Choosing moments to bound the energy of a C₂₂H₁₆ hydrocarbon with four hexagons in the Pariser–Parr–Pople model

The molecule is C₂₂H₁₆, with the SMILES C=Cc1cc2c3ccccc3c3ccccc3c2cc1C=C. Its 22 carbons, numbered in that order, have one π orbital each, and the 25 bonds are 1–2–…–22, 3–20, 5–18, 6–11 and 12–17. The Hamiltonian is H = −Σ tᵢⱼhᵢⱼ + U Σ nᵢ↑nᵢ↓ + Σ Vᵢⱼ(nᵢ − 1)(nⱼ − 1), where hᵢⱼ = Σσ (c†ᵢσ cⱼσ + h.c.) hops along a bond. The hopping tᵢⱼ is 2.6 eV on 1–2 and 21–22, 2.2 eV on 2–3 and 20–21, and 2.4 eV on the other bonds, with U = 8 eV. The geometry is idealized as flat, with bonds of 1.4 Å, regular rings, radial bonds from the rings and 120° angles in the chains; 1–2–3–20 and 3–20–21–22 are trans. The last sum has each pair of atoms once. At r Å apart, Vᵢⱼ is the screened form U/(2√(1 + 0.6117r²)) rounded to 0.01 eV, which at the shortest distances gives 2.70 eV at 1.40 Å, 1.87 eV at 2.42 Å and 1.66 eV at 2.80 Å.

E₀ is the lowest energy of this finite lattice model with 22 π electrons. Which of 10 families of constraints raise a lower bound on it most cheaply?

Bounds are rounded outwards (lower ones down, upper ones up). Unless stated otherwise, gaps and percentages come from the printed numbers.

The Hückel levels are ±6.119, ±5.137, ±4.730, ±3.866, ±3.469, ±3.147, ±2.864, ±2.173, ±2.000, ±1.526 and ±1.348 eV, so 22 free electrons close a shell below a gap of 2.696 eV, at a total of −72.76 eV. With the interaction, the best determinant found, which breaks spin symmetry with |n↑ − n↓| up to 0.43, gives E₀ ≤ −42.839 eV, and a matrix-product state of bond dimension 200 gives E₀ ≤ −47.290 eV. Their difference, 4.451 eV, serves as the correlation energy.

A ground state makes the matrix ⟨A†B⟩ positive semidefinite for A, B in any list of operators, and has ⟨A†(Σnᵢ − 22)⟩ = 0, so the least ⟨H⟩ under these conditions is a lower bound. The first list has 1, cᵢσ, nᵢ, nᵢ↑nᵢ↓, cᵢ↑cᵢ↓, the spins Sᵢ and their adjoints. Averaging over spin rotations, particle–hole conjugation and the twofold symmetry of H leaves 561 unknown moments, and the bound is −72.760 eV, which up to rounding is no better than dropping the interaction. No state has the optimal moments found. They make atom 2 empty, single and double with probabilities p₀ = 0.000, p₁ = 1.000 and p₂ = 0.000, for which Cauchy–Schwarz limits √(⟨h₁₂⟩² + ⟨h₂₃⟩²) to √(8p₁)(√p₀ + √p₂) = 0.00, yet they have √(1.846² + 0.753²) = 1.99.

At atom 3 the equations of motion are
  [c₃↑, H] = −2.2c₂↑ − 2.4c₄↑ − 2.4c₂₀↑ + 8n₃↓c₃↑ + φc₃↑,
  [n₃↓c₃↑, H] = 8n₃↓c₃↑ + φn₃↓c₃↑ − 2.2(n₃↓c₂↑ − S⁻₃c₂↓ + c†₂↓c₃↑c₃↓) − 2.4(n₃↓c₄↑ − S⁻₃c₄↓ + c†₄↓c₃↑c₃↓) − 2.4(n₃↓c₂₀↑ − S⁻₃c₂₀↓ + c†₂₀↓c₃↑c₃↓),
where φ = 2.7(n₂ − 1) + 2.7(n₄ − 1) + 2.7(n₂₀ − 1) + 1.87(n₁ − 1) + … is the potential of the other atoms.
They suggest some of these 10 candidates, each taken together with adjoints, spin-rotated images and i ↔ j:
- Hubbard operators: nᵢ↓cᵢ↑ on the 22 atoms
- bond hops: c†ᵢσ cⱼσ′ on the 25 bonds
- bond pairs: cᵢσ cⱼσ′ on the 25 bonds
- spin-dressed electrons: Sᶻᵢcⱼ↑ + S⁻ᵢcⱼ↓ on the 25 bonds
- charge-dressed electrons: nᵢcⱼ↑ on the 25 bonds
- pair-dressed holes: c†ⱼ↓cᵢ↑cᵢ↓ on the 25 bonds
- electron triples: cᵢ↑cᵢ↓cⱼ↑ on the 25 bonds
- assisted hops: Σσ (nᵢ,−σ − ½)c†ᵢσ cⱼσ on the 25 bonds
- two-site density matrices: ρ ⪰ 0 on the 25 bonds
- three-site density matrices: ρ ⪰ 0 on the 36 connected triples

Each round tries every candidate left. The table gives the share of the remaining gap that it closes, and in brackets the moments that it adds. Of those that close at least 2% and a third of the round's largest share, the best per added moment is kept. A row ends when its family is kept, and too large means over 3500 moments. Nothing tried in round 6 reaches 2%, so we stop there. Figures for sets whose bounds aren't printed use unrounded values.

candidate | round 1 | round 2 | round 3 | round 4 | round 5 | round 6
Hubbard operators | 79% (176) | 72% (162)
bond hops | 80% (860) | 72% (860) | 42% (860) | 23% (842)
bond pairs | 42% (314) | 20% (314) | 0% (314) | 0% (296) | 1% (278) | 0.2% (278)
spin-dressed electrons | 0% (557) | 35% (543) | 33% (793) | 28% (1321) | too large | too large
charge-dressed electrons | 52% (557) | 33% (543) | 41% (793)
pair-dressed holes | 41% (525) | 19% (525) | 6% (775) | 15% (1321) | too large | too large
electron triples | 0% (343) | 6% (329) | 0% (329) | 0.4% (311) | 0.1% (311) | <0.1% (275)
assisted hops | 37% (1700) | 25% (1686) | 12% (1686) | 0.5% (1614) | too large | too large
two-site density matrices | 28% (14)
three-site density matrices | 63% (662) | 48% (648) | 25% (612) | 7% (522) | 11% (450)

round | added | moments | largest block | seconds for the kept set | E₀ ≥ | gap/correlation energy
1 | two-site density matrices | 575 | 12 | 0.8 | −65.507 | 409%
2 | Hubbard operators | 737 | 22 | 0.9 | −52.447 | 116%
3 | charge-dressed electrons | 1530 | 47 | 2.9 | −50.313 | 68%
4 | bond hops | 2372 | 47 | 11 | −49.620 | 52%
5 | three-site density matrices | 2822 | 47 | 15 | −49.372 | 47%

The spin-dressed electrons work together with the two-site density matrices: they raise the bound by under 0.001 eV in round 1, but by 6.378 eV in round 2. Once the Hubbard operators are in, the gain from bond hops falls from 13.160 eV to 2.151 eV. Leaving one family out of the final set multiplies its gap by 1.00 (two-site density matrices), 2.2 (Hubbard operators), 1.26 (charge-dressed electrons), 1.35 (bond hops) and 1.12 (three-site density matrices).

Here are some uncertified moments of the optima found, beside the symmetry-averaged trial state's. Spin correlations are left out where the energy needn't fix them yet.

moment | round 1 | round 2 | round 5 | trial state
⟨n₁↑n₁↓⟩ | 0.101 | 0.127 | 0.132 | 0.139
⟨n₂↑n₂↓⟩ | 0.101 | 0.153 | 0.155 | 0.155
⟨n₃↑n₃↓⟩ | 0.047 | 0.162 | 0.162 | 0.183
⟨n₄↑n₄↓⟩ | 0.047 | 0.149 | 0.143 | 0.171
⟨n₅↑n₅↓⟩ | 0.047 | 0.164 | 0.164 | 0.188
⟨n₆↑n₆↓⟩ | 0.051 | 0.165 | 0.167 | 0.188
⟨n₇↑n₇↓⟩ | 0.063 | 0.154 | 0.150 | 0.171
⟨h₁₂⟩ | 1.605 | 1.638 | 1.633 | 1.691
⟨h₂₃⟩ | 1.111 | 0.790 | 0.738 | 0.639
⟨h₃₄⟩ | 1.166 | 1.199 | 1.190 | 1.241
⟨h₃,₂₀⟩ | 1.008 | 1.013 | 1.040 | 1.069
⟨h₄₅⟩ | 1.166 | 1.146 | 1.116 | 1.133
⟨h₅₆⟩ | 0.921 | 0.866 | 0.866 | 0.766
⟨h₅,₁₈⟩ | 1.117 | 1.009 | 1.016 | 1.101
⟨S₁·S₂⟩ | – | – | −0.469 | −0.485
⟨S₂·S₃⟩ | – | – | −0.118 | −0.068
⟨S₃·S₄⟩ | – | – | −0.319 | −0.249
⟨S₃·S₂₀⟩ | – | – | −0.265 | −0.181
⟨S₄·S₅⟩ | – | – | −0.292 | −0.205
⟨S₅·S₆⟩ | – | – | −0.210 | −0.085

With the multipliers checked in interval arithmetic, the families kept give −49.372 ≤ E₀ ≤ −47.290 eV.